Stability against breakup of charges (+3, +3, −2, −4) of masses (3, 3, 2, 1)

Four point charges move in continuous three-dimensional space, with H = Σ pᵢ²/2mᵢ + Σᵢ<ⱼ qᵢqⱼ/rᵢⱼ and ħ = 1. Particles 1 to 4 have charges +3, +3, −2, −4 and masses 3, 3, 2, 1. E is the bottom of the spectrum, at zero total momentum, with identical particles symmetric in space. Labels such as 13 name groups of particles. Is there a bound state, and by how much?

All bounds are rounded outwards (lower ones down, upper ones up). Percentages come from the printed numbers and, except the first trial function's, are rounded down.

By the HVZ theorem the continuum starts at the lowest breakup into two fragments. A trial energy proves binding only against lower bounds on those. A fragment with no attraction counts as 0, and a pair with attraction −g/r and ν = 1/mᵢ + 1/mⱼ has −g²/(2ν). Triples are bounded below by a verified local energy (Barta) or by their pairs. Upper bounds come from Gaussians or from their own breakups. Rounded outwards:
13, 23: g = 6, ν = 5/6, energy −21.6
14, 24: g = 12, ν = 4/3, energy −54
123: [−21.636, −21.600], not shown to be below its pair 13
124: [−68.873, −68.707], at least 27% below its pair 14
134, 234: [−54.082, −54.000], not shown to be below its pair 14

The breakups, up to symmetry, are:
fragments | their charges | energy
13 + 24 | +1, −1 | −75.6
124 + 3 | +2, −2 | [−68.873, −68.707]
134 + 2 | −3, +3 | [−54.082, −54.000]
123 + 4 | +4, −4 | [−21.636, −21.600]
12 + 34 | +6, −6 | 0
The lowest is 13 + 24. If the lowest breakup has oppositely charged fragments, their 1/r tail binds them. Here every breakup is of that type. So the system is bound whatever a trial function gives.

A first trial function is exp(−Σ aᵢⱼrᵢⱼ²), with a₁₃ = a₂₃ = 5.5, a₁₄ = a₂₄ = 12 and the rest zero. Its kinetic energy is (3/2)Σaν ≈ (3/2)(2 × 5.5 × 5/6 + 2 × 12 × 4/3) ≈ 61.8. Each ⟨1/r⟩ is √(8/(πΩ)), where Ω is the pair's resistance in a network of conductances aᵢⱼ: Ω₁₂ = 0.1143, Ω₁₃ = Ω₂₃ = 0.1195, Ω₁₄ = Ω₂₄ = 0.07024, Ω₃₄ = 0.1326. The potential energy is 9 × 4.720 − 12 × 4.616 − 24 × 6.021 + 8 × 4.382 ≈ −122.4. The total, about −60.6, is 20% short of −75.600.

Sums of such Gaussians, symmetrized and with every aᵢⱼ locally optimized as a random search adds terms, under a growing cap on their widths, give in ball arithmetic the upper bounds U. Margins are relative, and rounded down.
Gaussians | U | margin below −75.600 | seconds
1 | −69.2 | −8.47% | 0.02
3 | −78.8 | 4.23% | 0.05
8 | −82.4 | 8.99% | 0.2
20 | −83.471 | 10.4% | 1.2
60 | −83.683 | 10.6% | 3.1
200 | −83.699 | 10.7% | 14

U first passes −75.600 with three Gaussians. The system is bound, by at least 8.09. A separate splitting of H into triples gives E ≥ −92.37, so the binding energy is at most 16.8.

In the last trial state (⟨1/r⟩ is rounded so as to raise the energy, and ⟨r⟩ is uncertified):
pairs | qᵢqⱼ | ⟨1/r⟩ | ⟨r⟩ | ⟨r⟩ of the pair alone
12 | +9 | 4.4513 | 0.282 | –
13, 23 | −6 | 5.4601 | 0.274 | 0.208
14, 24 | −12 | 7.2254 | 0.218 | 0.167
34 | +8 | 3.9341 | 0.329 | –